The transverse-field Ising model on an 8-site fragment of the honeycomb lattice, at Γ = 1.5

With Pauli matrices on 8 sites, H = C − Γ Σ Xᵢ and C = Σ J ZᵢZⱼ over 7 bonds:
J = 1 on 2–3, 3–5, 5–6, 6–8
J = −1 on 1–2, 4–5, 7–8
Bound the lowest energy E₀.

Bounds are rounded outwards (lower ones down, upper ones up), and the values g(b) are rounded down before they are summed. Errors come from the printed bounds.

C is least, −7, in 2 configurations, such as {3,6} down. So −7 − 8×1.5 = −19 ≤ E₀ ≤ −12, the energy with every X = 1. Give each site half of its bonds' energy, of size at most ½Σ|J|. Xᵢ anticommutes with that, so E₀ ≥ −3×√(1.5² + 0.5²) − 4×√(1.5² + 1²) − √(1.5² + 1.5²) ≥ −14.076.

No off-diagonal element is positive, so E₀ ≥ min Hψ/ψ over configurations, for any ψ > 0 (Barta). Take ψ = r^(C/2) with r = 0.733. If flipping site i raises C by 2bᵢ, then Hψ/ψ = Σ g(bᵢ) with g(b) = −b/2 − 1.5×0.733ᵇ, which is at least −2.091 at b = 3, −1.806 at 2, −1.6 at 1, −1.5 at 0, −1.547 at −1, −1.792 at −2, −2.309 at −3. The worst configuration at each value of C:
C | configurations | down spins of the worst | Hψ/ψ
−7 | 2 | {3,6} | g(3) + 4g(2) + 3g(1) ≥ −14.115
−5 | 14 | {1,3,6} | g(3) + 3g(2) + 2g(1) + g(0) + g(−1) ≥ −13.756
−3 | 42 | {2,3,6} | g(3) + 2g(2) + 2g(1) + g(0) + g(−1) + g(−2) ≥ −13.742
−1 | 70 | {3,5,6} | 2g(2) + 2g(1) + 2g(0) + g(−1) + g(−3) ≥ −13.668
1 | 70 | {1,2,4} | g(2) + 2g(1) + 2g(0) + g(−1) + g(−2) + g(−3) ≥ −13.654
3 | 42 | {2,3,5,6} | g(2) + g(1) + g(0) + 2g(−1) + 2g(−2) + g(−3) ≥ −13.893
5 | 14 | {1,4} | g(1) + g(0) + 2g(−1) + 3g(−2) + g(−3) ≥ −13.879
7 | 2 | {1,4,7} | 3g(−1) + 4g(−2) + g(−3) ≥ −14.118
So Barta's bound is E₀ ≥ −14.118.

The eigenvector certifies −13.20163 ≤ E₀ ≤ −13.20162. It has mean X ≈ 0.89, and weight ≈ 0.083 on the 2 minima of C. Optimized Barta and Rayleigh bounds, with sizes counted after symmetry, and errors from that upper end relative to the 1.20162 that it gains below −12:
  log ψ ∝ C (1 parameter): −14.114 (76%) and −13.166 (3.0%)
  a weight per bond (4 parameters): −14.029 (69%) and −13.166 (3.0%)
  + ZᵢZⱼ at distance 2 (8 parameters): −13.412 (18%) and −13.1979 (0.31%)
  + all ZᵢZⱼ (16 parameters): −13.290 (7.4%) and −13.20111 (0.042%)
  + any function of each bᵢ (17 parameters): −13.256 (4.5%) and −13.20136 (0.022%)
Minimizing ⟨H⟩ subject only to ⟨O†O⟩ ≥ 0 needs no enumeration. It gives −13.277 (6.3%; 53 moments) with O spanned by 1 and single Paulis, −13.277 (6.3%; 82 moments) with bond ZZ too and −13.2035 (0.16%; 333 moments, 0.1 s) with all bond strings.

The two simple lower bounds at other fields, each retuned:
Γ | anticommutation ≥ | r | Barta ≥ | E₀ ≤
0.25 | −7.33 | 0.37 | −7.43 | −7.16
1 | −10.82 | 0.647 | −10.89 | −9.87
3 | −25.13 | 0.8493 | −25.14 | −24.58
10 | −80.35 | 0.9513 | −80.36 | −80.17